Ten quantum particles joined as the Petersen graph: bounds from springs

Ten distinguishable particles of mass 1, except that number 10 has mass 10, move in the two-dimensional continuum at zero total momentum. They are bonded along 1–2, 1–5, 1–6, 2–3, 2–7, 3–4, 3–8, 4–5, 4–9, 5–10, 6–8, 6–9, 7–9, 7–10, 8–10, and H = Σpᵢ²/2mᵢ + Σ_bonds v(r), with ħ = 1. Bound the ground-state energy E for v = √r and v = r.

Bounds are rounded outwards (lower ones down, upper ones up), and the constants in their formulas in the safe direction. Percentages come from the printed numbers.

If the kinetic energy is at least Σap², with each p conjugate to its bond, then E is at least the sum of the lowest levels e(a) of ap² + v. The naive split divides each particle's 1/2m equally among its bonds. Any springs kr²/2 on the bonds give a split that wastes nothing: if their ground state has ⟨r²⟩ = D on a bond, then a = kD²/2 and p = Σₗ⟨rₗ·r⟩pₗ/⟨r²⟩ (optimized Hall–Post). In the tables D, a and e are rounded down in turn, and sums count each bond of a row. For k = 1 the normal modes' z = ω² solve (2z − 1)(z − 2)⁴(5z − 19)(z − 5)³ = 0, and are 0.500, 2, 2, 2, 2, 3.80, 5, 5, 5, so Σω = ΣD ≈ 15.02.
bonds | naive a | D | a
1–2, 1–6, 2–3, 3–4, 4–9, 6–9 | 1/6 + 1/6 = 1/3 | 1.06768 | 0.56997
1–5, 2–7, 3–8, 4–5, 6–8, 7–9 | 1/6 + 1/6 = 1/3 | 1.06102 | 0.56288
5–10, 7–10, 8–10 | 1/6 + 1/60 = 11/60 | 0.74973 | 0.28104

For v = √r, scaling gives e(a) ≥ 1.51575 a^(1/5). The best springs obey k ∝ 1/D^(3/4), solved by iteration (0.1 s) and rounded.
bond | naive e | e at k = 1 | tuned k | D | a | e
1–2 (×6) | 1.216 | 1.35455 | 0.71 | 1.2606 | 0.5641 | 1.35175
1–5 (×6) | 1.216 | 1.35117 | 0.72 | 1.2271 | 0.5420 | 1.34099
5–10 (×3) | 1.079 | 1.17592 | 1 | 0.7961 | 0.3168 | 1.20443
Summing over bonds gives E ≥ 17.829 (naive), 19.76208 (k = 1) and 19.76973 (tuned k). Parabolas α + 0.434 kr²/2 that touch v lie above it, so envelope theory gives Σα + Σω ≤ 12.911 + 13.061 × √0.434, and E ≤ 21.516. A Gaussian with variances sD has ⟨H⟩ ≤ 3.2651/s + 16.715 s^(1/4), so E ≤ 19.888 at s = 0.821. Write it as exp(−ρ²/4s). Any function of this hyperradius ρ sees at most −0.72558∇² + 8.2008 √ρ in 18 dimensions, the operator that reproduces those terms, so E ≤ 19.870.
Thus 19.76973 ≤ E ≤ 19.870. Relative to the best upper bound, the three splits fall short by 10%, 0.54% and 0.50%, and the envelope misses by 8.3%. Tuning the springs closes 7% of the gap left at k = 1.

For v = r, scaling gives e(a) ≥ 1.73721 a^(1/3). The best springs obey k ∝ 1/√D, solved by iteration (0.1 s) and rounded.
bond | naive e | e at k = 1 | tuned k | D | a | e
1–2 (×6) | 1.204 | 1.4403 | 0.81 | 1.18219 | 0.56601 | 1.4370
1–5 (×6) | 1.204 | 1.4343 | 0.82 | 1.15932 | 0.55104 | 1.4242
5–10 (×3) | 0.986 | 1.1379 | 1 | 0.77811 | 0.30272 | 1.1664
Summing over bonds gives E ≥ 17.406 (naive), 20.6613 (k = 1) and 20.6664 (tuned k). Parabolas α + 1.18 kr²/2 that touch v lie above it, so envelope theory gives Σα + Σω ≤ 7.511 + 13.784 × √1.18, and E ≤ 22.485. A Gaussian with variances sD has ⟨H⟩ ≤ 3.4460/s + 19.590 √s, so E ≤ 20.745 at s = 0.498. Functions of its hyperradius see at most −0.76578∇² + 4.6820 ρ in 18 dimensions, so E ≤ 20.732.
Thus 20.6664 ≤ E ≤ 20.732. Relative to the best upper bound, the three splits fall short by 16%, 0.34% and 0.32%, and the envelope misses by 8.5%. Tuning the springs closes 7% of the gap left at k = 1.